Classical Heisenberg spins on the honeycomb lattice, with J₁, J₂, J₄, J₅ and J₆

The infinite honeycomb lattice consists of the integer points (x, y) with x − y not divisible by 3, with metric R² = x² + xy + y². Each site has a classical unit vector S in three dimensions, and H = Σ J Sᵢ·Sⱼ, counting each pair once, with couplings labelled by symmetry class.

class | R² | example | pairs per site
1 | 1 | (1,0) to (0,1) | 3/2
2 | 3 | (2,0) to (0,1) | 3
4 | 7 | (−2,0) to (0,1) | 3
5 | 9 | (−2,0) to (1,0) | 3
6 | 12 | (−2,0) to (0,2) | 3

Bound the ground-state energy per site, E₀, for (J₁, J₂, J₄, J₅, J₆) = (5, 2, 1, 1, 1), (−8, −4, 1, −2, 1), (12, −10, 12, 4, 7) and (−6, 1, 1, 1, 1).

Decimal bounds are rounded outwards (lower ones down, upper ones up). The field that saturates the spins is rounded up, and gaps come from the printed bounds.

The Luttinger–Tisza method relaxes |S| = 1 on every site to ⟨|S|²⟩ = 1 on average. The energy is then a quadratic form in Fourier modes, so E₀ ≥ min λ(k), where λ is the lowest eigenvalue of Λ = ½ Σ J e^(ik·r), summed over the separations r from one sublattice to another. Here k·r = ux + vy, and the sublattices are those of (0,1) and (1,0). The nonzero upper entries are
Λ₁₁ = Λ₂₂ = J₂(cos(2u−v) + cos(u+v) + cos(u−2v)) + J₅(cos 3u + cos(3u−3v) + cos 3v) + J₆(cos(4u−2v) + cos(2u+2v) + cos(2u−4v))
Λ₁₂ = (1/2)J₁(e^(i(u−v)) + e^(iv) + e^(−iu)) + (1/2)J₄(e^(i(3u−2v)) + e^(i(2u−3v)) + e^(i(u+2v)) + e^(i(−u+3v)) + e^(i(−2u−v)) + e^(i(−3u+v)))

Symmetric points of the zone, with some exact eigenvalues, are:
k₁ = (0°, 0°): (6J₂ + 6J₅ + 6J₆ − 3J₁ − 6J₄)/2, (3J₁ + 6J₂ + 6J₄ + 6J₅ + 6J₆)/2
k₂ = (120°, 0°): (6J₅ − 3J₂ − 3J₆)/2 (×2)
k₃ = (120°, 60°): (6J₆ − J₁ − 2J₂ − 2J₄ − 2J₅)/2, (J₁ − 2J₂ + 2J₄ − 2J₅ + 6J₆)/2

For (5, 2, 1, 1, 1), in terms of each class's mean C = ⟨Sᵢ·Sⱼ⟩, the energy per site is E = (15/2)C₁ + 6C₂ + 3C₄ + 3C₅ + 3C₆ ≥ −45/2. A squared sum of the spins a, b, c, … of a cluster is never negative, and averaging it over the cluster's symmetry images constrains these means. Brackets give the classes of its pairs. Elaborate squares can do better than simple ones, but are listed only where they match the best bound from λ.
On the centred triangle a (1,−1), b (1,0), c (2,0), d (0,1) [ab, bc, bd in class 1; ac, ad, cd in 2], L₁ = ⟨|a + 2b + c + d|²⟩ = 7 + 12C₁ + 6C₂ ≥ 0.
On the 6-site cluster a (2,−2), b (1,−1), c (−2,0), d (1,0), e (0,1), f (0,2) [ab, bd, de, ef in 1; ad, be, df in 2; ae, bc, bf, ce in 4; cd in 5; ac, af, cf in 6], ⟨|a + b + c + d + e + f|²⟩ = 6 + 8C₁ + 6C₂ + 8C₄ + 2C₅ + 6C₆, so L₂ = 3 + 4C₁ + 3C₂ + 4C₄ + C₅ + 3C₆ ≥ 0.
On (0,1), (3,1), (0,4) [all pairs in class 5], ⟨|a + b + c|²⟩ = 3 + 6C₅, so L₃ = 1 + 2C₅ ≥ 0.
On the regular hexagon a (2,0), b (0,1), c (3,1), d (−1,3), e (2,3), f (0,4) [ab, ac, bd, ce, df, ef in 2; ad, ae, bc, bf, cf, de in 5; af, be, cd in 6], ⟨|a + b + c + d + e + f|²⟩ = 6 + 12C₂ + 12C₅ + 6C₆, so L₄ = 1 + 2C₂ + 2C₅ + C₆ ≥ 0. So E + 6 = (3/8)L₁ + (3/4)L₂ + (3/8)L₃ + (3/4)L₄ ≥ 0.
In floating point, λ = 3/2, −3/2, −7/2 at the symmetric points. The least found is −11/2, at k = (60°, 0°). A grid of N steps along each reciprocal period misses at most B(2π/N)²/8, where B sums bounds on Λ's second derivatives in those phases. With B = 146/3, the grids N = 8, 64, 8192 (refined only where needed, in interval arithmetic) have the least λ = −5.2787, −5.4987, −5.5000, and so prove E₀ ≥ −9.1, −5.558, −5.5001, in 0.6 s.
Coplanar spins at azimuth k·r + φ on the site at r (one φ for each sublattice), with k = (0°, −60°), φ = (0°, 180°), all at polar angle 90° (as whenever none is given), have C = (−2/3, 1/6, 1/3, −1/3, −1/2) and E = −11/2. So −5.5001 ≤ E₀ ≤ −11/2. Relative to the size of the upper bound, the gaps were 309% (bonds), 9.1% (squares) and 0.0018% (Luttinger–Tisza, all from the grid and rounding). The lower bound used only ⟨|S|²⟩ = 1, so it holds for every mode. The uniform mode has eigenvalue 45/2, so at magnetization M, E ≥ −5.5001 + 28.0001M², and a field h ≥ 56.01, which adds −hM, saturates the spins.

For (−8, −4, 1, −2, 1), E = −12C₁ − 12C₂ + 3C₄ − 6C₅ + 3C₆ ≥ −36.
On (0,−1), (1,0), (2,1) [ab, bc in 2; ac in 6], ⟨|2b − a − c|²⟩ = 6 − 8C₂ + 2C₆, so L₅ = 3 − 4C₂ + C₆ ≥ 0.
On (−2,0), (1,0), (0,1) [bc in 1; ac in 4; ab in 5], ⟨|a − 2b + c|²⟩ = 6 − 4C₁ + 2C₄ − 4C₅, so L₆ = 3 − 2C₁ + C₄ − 2C₅ ≥ 0. So E + 24 = 3L₅ + 3L₆ + 6(1 − C₁) ≥ 0.
Here λ = −24, −3/2, 6 at the symmetric points. The least found is −24, at k₁.
Collinear spins with k = (0°, 0°), φ = (0°, 0°) have C = (1, 1, 1, 1, 1) and E = −24. So E₀ = −24. The gaps were 50% (bonds) and 0 (squares).

For (12, −10, 12, 4, 7), E = 18C₁ − 30C₂ + 36C₄ + 12C₅ + 21C₆ ≥ −117.
On the rhombus a (1,−1), b (−1,0), c (2,0), d (0,1) [ab, ac, ad, bd, cd in 2; bc in 5], ⟨|a − b − c + d|²⟩ = 4 − 6C₂ + 2C₅, so L₇ = 2 − 3C₂ + C₅ ≥ 0.
On a (2,−2), b (1,−1), c (−2,0), d (−1,0), e (0,1), f (0,2) [ab, cd, ef in 1; bd, be, de in 2; ad, ae, bc, bf, ce, df in 4; ac, af, cf in 6], ⟨|a + b + c + d + e + f|²⟩ = 6 + 6C₁ + 6C₂ + 12C₄ + 6C₆, so L₈ = 1 + C₁ + C₂ + 2C₄ + C₆ ≥ 0. So E + 51 = 3L₅ + 12L₇ + 18L₈ ≥ 0.
Here λ = −51, 33/2, 9 at the symmetric points. The least found is −51, at k₁.
Collinear spins with k = (0°, 0°), φ = (0°, 180°) have C = (−1, 1, −1, 1, 1) and E = −51. So E₀ = −51. The gaps were 129% (bonds) and 0 (squares).

For (−6, 1, 1, 1, 1), E = −9C₁ + 3C₂ + 3C₄ + 3C₅ + 3C₆ ≥ −21.
On the centred triangle a (−1,0), b (2,0), c (0,1), d (−1,3) [ac, bc, cd in 2; ab, ad, bd in 5], ⟨|a + b − c + d|²⟩ = 4 − 6C₂ + 6C₅, so L₉ = 2 − 3C₂ + 3C₅ ≥ 0.
On the sites of L₁, L₁₀ = ⟨|a − 2b + c + d|²⟩ = 7 − 12C₁ + 6C₂ ≥ 0.
On (2,−2), (−2,0), (0,2) [all pairs in class 6], ⟨|a + b + c|²⟩ = 3 + 6C₆, so L₁₁ = 1 + 2C₆ ≥ 0.
On a (0,−1), b (1,−1), c (−2,0), d (1,0), e (0,2) [ab, bd in 1; ac, ad, de in 2; bc, be in 4; ae, cd in 5; ce in 6], ⟨|2b + c + e − a − d|²⟩ = 8 − 8C₁ − 2C₂ + 8C₄ − 4C₅ + 2C₆, so L₁₂ = 4 − 4C₁ − C₂ + 4C₄ − 2C₅ + C₆ ≥ 0. So E + 305/32 = (21/16)L₄ + (5/8)L₉ + (1/2)L₁₀ + (15/32)L₁₁ + (3/4)L₁₂ ≥ 0.
Here λ = 3, 0, −1 at the symmetric points. The least found is −9.0085, at k = (61.1°, 0°). With B = 136/3, the grids N = 8, 64, 8192 have the least λ = −8.4031, −9.0047, −9.00847, and so prove E₀ ≥ −11.9, −9.060, −9.0085.
Coplanar spins with k = (61.1°, 0°), φ = (0°, 0°) have C = (0.65552, 0.14456, −0.34931, −0.33223, −0.49928) and E ≤ −9.0084. So −9.0085 ≤ E₀ ≤ −9.0084. The gaps were 133% (bonds), 5.8% (squares) and 0.0011% (Luttinger–Tisza, all from the grid and rounding).